Density-matrix bounds for the ozonide ion (O₃⁻) as O1–O2–O3 bends, (7e, 6o)

The model geometry is C2v, with these bond lengths in Å: O1–O2, O2–O3 1.33. Angle: O1–O2–O3 116°. From there the angle O1–O2–O3 is set to θ = 90°, 105°, 120°, 135°, 150°, 165° and 180°. At each point H is the Coulomb Hamiltonian of 7 electrons in the 6 natural orbitals of a ²B₁ CASSCF/cc-pVDZ solution, with 9 inner orbitals (5 a₁, 1 b₁, 3 b₂) kept full. This finite model is defined by its integrals in double precision, and its lower bounds say nothing about the continuum.

Orbitals at 120° (C2v labels; main atomic weights):
1 (a₂): nonbonding π; O1/O3 2p 99%
2 (a₁): σ(O–O); O2 2p 54%, O1/O3 2p 40%
3 (b₂): σ(O–O); O1/O3 2p 54%, O2 2p 44%
4 (b₁): π*(O–O); O1/O3 2p 60%, O2 2p 40%
5 (a₁): σ*(O–O); O1/O3 2p 55%, O2 2p 21%
6 (b₂): σ*(O–O); O1/O3 2p 45%, O2 2p 43%

E(θ) is H's lowest doublet eigenvalue, in millihartree (mEh) from −224.340 hartree. The correlation energy will mean its depth below Φ, the high-spin determinant of these orbitals with most weight in that state. How do the lower bounds hold up along this path, and what do they prove about its shape?

Energy bounds are rounded outwards (lower ones down, upper ones up). The gaps and percentages that follow come from the printed numbers.

⟨H⟩ is linear in the one- and two-electron density matrices (the moments), so its minimum under conditions that every state obeys is a lower bound, here certified in interval arithmetic. The minimizing moments are called the optimum. With annihilators a, occupations n = a†a and their total N, ⟨B†B⟩ ≥ 0 for any linear combination B of monomials aa (D), a†a† (Q) or a†a (G). For aaa (T1) or a†aa (T2), the three-electron terms cancel in ⟨B†B + BB†⟩ ≥ 0. With S_z = S = 1/2, the sum rules are ⟨X(N↑ − 4)⟩ = ⟨X(N↓ − 3)⟩ = ⟨XS₊⟩ = 0 for X = 1 or a†a.

Full CI gives the trial state Ψ (²B₁), which is numerically exact, so the gaps below are the lower bounds' own slack.
θ | natural occupations | weight of Φ | correlation energy | E ≤
90° | 1.98 1.96 1.95 1.02 0.05 0.05 | 0.94 | 98.0 | −39.268
105° | 1.98 1.96 1.95 1.02 0.05 0.04 | 0.94 | 98.1 | −91.419
120° | 1.98 1.96 1.95 1.02 0.06 0.04 | 0.94 | 97.8 | −97.489
135° | 1.98 1.96 1.95 1.02 0.06 0.04 | 0.94 | 97.4 | −77.353
150° | 1.98 1.96 1.94 1.02 0.07 0.03 | 0.94 | 95.3 | −40.357
165° | 1.98 1.97 1.94 1.02 0.06 0.03 | 0.94 | 87.8 | 4.182
180° | 1.98 1.98 1.94 1.02 0.06 0.02 | 0.95 | 76.5 | 30.562

Lower bounds, with each gap as a share of the correlation energy:
θ | DQ | DQG | DQG+T1 | DQG+T1+T2
90° | −318 (284%) | −47.67 (8.6%) | −42.65 (3.5%) | −39.906 (0.65%)
105° | −350 (264%) | −99.29 (8.0%) | −94.36 (3.0%) | −91.876 (0.47%)
120° | −347 (255%) | −105.11 (7.8%) | −100.25 (2.8%) | −97.853 (0.37%)
135° | −322 (251%) | −85.08 (7.9%) | −80.08 (2.8%) | −77.680 (0.34%)
150° | −282 (254%) | −48.46 (8.5%) | −43.09 (2.9%) | −40.674 (0.33%)
165° | −228 (264%) | −4.05 (9.4%) | 1.64 (2.9%) | 3.899 (0.32%)
180° | −185 (282%) | 21.30 (12%) | 28.30 (3.0%) | 30.381 (0.24%)
mean seconds | 0.04 | 0.08 | 0.1 | 0.8

Next is the DQG optimum, uncertified. An eigenvalue is the least value of a condition's mean square over B with coefficients of norm 1 (– if above −10⁻⁵).
θ | DQG gap | largest difference from Ψ's occupations | T1 eigenvalue | T2 eigenvalue | gap closed by T1
90° | 8.402 | 0.011 | −0.014 | −0.018 | 60%
105° | 7.871 | 0.010 | −0.014 | −0.019 | 63%
120° | 7.621 | 0.010 | −0.014 | −0.018 | 64%
135° | 7.727 | 0.0099 | −0.014 | −0.017 | 65%
150° | 8.103 | 0.011 | −0.014 | −0.018 | 66%
165° | 8.232 | 0.0096 | −0.011 | −0.015 | 69%
180° | 9.262 | 0.012 | −0.0075 | −0.013 | 76%

At 120°, Ψ has the leading weights |222100⟩ 0.941, |211111⟩ 0.016, |121210⟩ 0.015 (digits are occupations of that point's natural orbitals, in order). The DQG optimum violates T2, for example on orbitals 2 [σ(O–O)], 4 [π*(O–O)] and 5 [σ*(O–O)]. Take B₁ = a†₄↓a₂↓a₂↑ and B₂ = a†₄↓a₅↓a₅↑ (braces are anticommutators).
rounded mean of | Ψ | DQG
{B₁†, B₁} = n₂↑n₂↓(1−n₄↓) + (1−n₂↑)(1−n₂↓)n₄↓ = n₄↓ + n₂↑n₂↓ − n₂↑n₄↓ − n₂↓n₄↓ | 0.952 | 0.962
{B₂†, B₂} = (1−n₄↓)n₅↑n₅↓ + n₄↓(1−n₅↑)(1−n₅↓) | 0.019 | 0.006
{B₁†, B₂} = [(1−n₄↓) + n₄↓]a†₂↑a†₂↓a₅↓a₅↑ = a†₂↑a†₂↓a₅↓a₅↑ | −0.097 | −0.122
In the last column the cross term's size exceeds the Cauchy–Schwarz limit √(0.962×0.006) = 0.076. For B = B₁ + 6B₂, ⟨B†B + BB†⟩ = 0.962 + 36×0.006 − 12×0.122 = −0.286, against 0.472 in Ψ. Alone, this 2×2 block gives E ≥ −105.04, closing 0.9% of the gap.

That optimum also violates T1, for example on orbitals 1 [nonbonding π], 2 [σ(O–O)] and 5 [σ*(O–O)]. Take B₁ = a₂↓a₂↑a₁↓ and B₂ = a₅↓a₅↑a₁↓.
rounded mean of | Ψ | DQG
{B₁†, B₁} = n₁↓n₂↑n₂↓ + (1−n₁↓)(1−n₂↑)(1−n₂↓) = 1 − n₁↓ − n₂↑ − n₂↓ + n₁↓n₂↑ + n₁↓n₂↓ + n₂↑n₂↓ | 0.952 | 0.958
{B₂†, B₂} = n₁↓n₅↑n₅↓ + (1−n₁↓)(1−n₅↑)(1−n₅↓) | 0.019 | 0.009
{B₁†, B₂} = [n₁↓ + (1−n₁↓)]a†₂↑a†₂↓a₅↓a₅↑ = a†₂↑a†₂↓a₅↓a₅↑ | −0.097 | −0.122
In the last column the cross term's size exceeds the Cauchy–Schwarz limit √(0.958×0.009) = 0.093. For B = B₁ + 6B₂, ⟨B†B + BB†⟩ = 0.958 + 36×0.009 − 12×0.122 = −0.182, against 0.472 in Ψ. Alone, this 2×2 block gives E ≥ −105.08, closing 0.4% of the gap.

At 180°, where the DQG gap is largest in mEh, Ψ has the leading weights |222100⟩ 0.949, |211210⟩ 0.020, |220120⟩ 0.0092. The DQG optimum violates T1, for example on orbitals 2 [nonbonding π], 3 [σ(O–O)] and 5 [σ*(O–O)]. Take B₁ = a₃↓a₃↑a₂↓ and B₂ = a₅↓a₅↑a₂↓.
rounded mean of | Ψ | DQG
{B₁†, B₁} = n₂↓n₃↑n₃↓ + (1−n₂↓)(1−n₃↑)(1−n₃↓) = 1 − n₂↓ − n₃↑ − n₃↓ + n₂↓n₃↑ + n₂↓n₃↓ + n₃↑n₃↓ | 0.954 | 0.957
{B₂†, B₂} = n₂↓n₅↑n₅↓ + (1−n₂↓)(1−n₅↑)(1−n₅↓) | 0.011 | 0.005
{B₁†, B₂} = [n₂↓ + (1−n₂↓)]a†₃↑a†₃↓a₅↓a₅↑ = a†₃↑a†₃↓a₅↓a₅↑ | −0.094 | −0.095
In the last column the cross term's size exceeds the Cauchy–Schwarz limit √(0.957×0.005) = 0.069. For B = B₁ + 7B₂, ⟨B†B + BB†⟩ = 0.957 + 49×0.005 − 14×0.095 = −0.128, against 0.177 in Ψ. Alone, this 2×2 block gives E ≥ 21.43, closing 1.4% of the gap.

That optimum also violates T2, for example on orbitals 2 [nonbonding π], 3 [σ(O–O)], 4 [π*(O–O)] and 5, 6 [σ*(O–O)]. Take B₁ = a†₂↓a₆↑a₅↑ and B₂ = a†₄↓a₆↑a₃↑.
rounded mean of | Ψ | DQG
{B₁†, B₁} = (1−n₂↓)n₅↑n₆↑ + n₂↓(1−n₅↑)(1−n₆↑) = n₂↓ − n₂↓n₅↑ − n₂↓n₆↑ + n₅↑n₆↑ | 0.951 | 0.954
{B₂†, B₂} = n₃↑(1−n₄↓)n₆↑ + (1−n₃↑)n₄↓(1−n₆↑) | 0.013 | 0.012
{B₁†, B₂} = −[n₆↑ + (1−n₆↑)]a†₄↓a†₅↑a₃↑a₂↓ = −a†₄↓a†₅↑a₃↑a₂↓ | −0.104 | −0.124
In the last column the cross term's size exceeds the Cauchy–Schwarz limit √(0.954×0.012) = 0.107. For B = B₁ + 6B₂, ⟨B†B + BB†⟩ = 0.954 + 36×0.012 − 12×0.124 = −0.102, against 0.171 in Ψ. Alone, this 2×2 block gives E ≥ 21.43, closing 1.4% of the gap.

One point's lower bound and another's upper bound enclose E(180°) − E(120°), which the trial energies put at 128.051.
conditions | at least | at most | width over that
DQG | 21.30 − (−97.489) = 118.789 | 30.562 − (−105.11) = 135.672 | 13%
DQG+T1 | 28.30 − (−97.489) = 125.789 | 30.562 − (−100.25) = 130.812 | 3.9%
DQG+T1+T2 | 30.381 − (−97.489) = 127.87 | 30.562 − (−97.853) = 128.415 | 0.43%
DQG+T1 proves that 120° is the lowest of these points in this orbital space, whereas DQG cannot rule out 105°.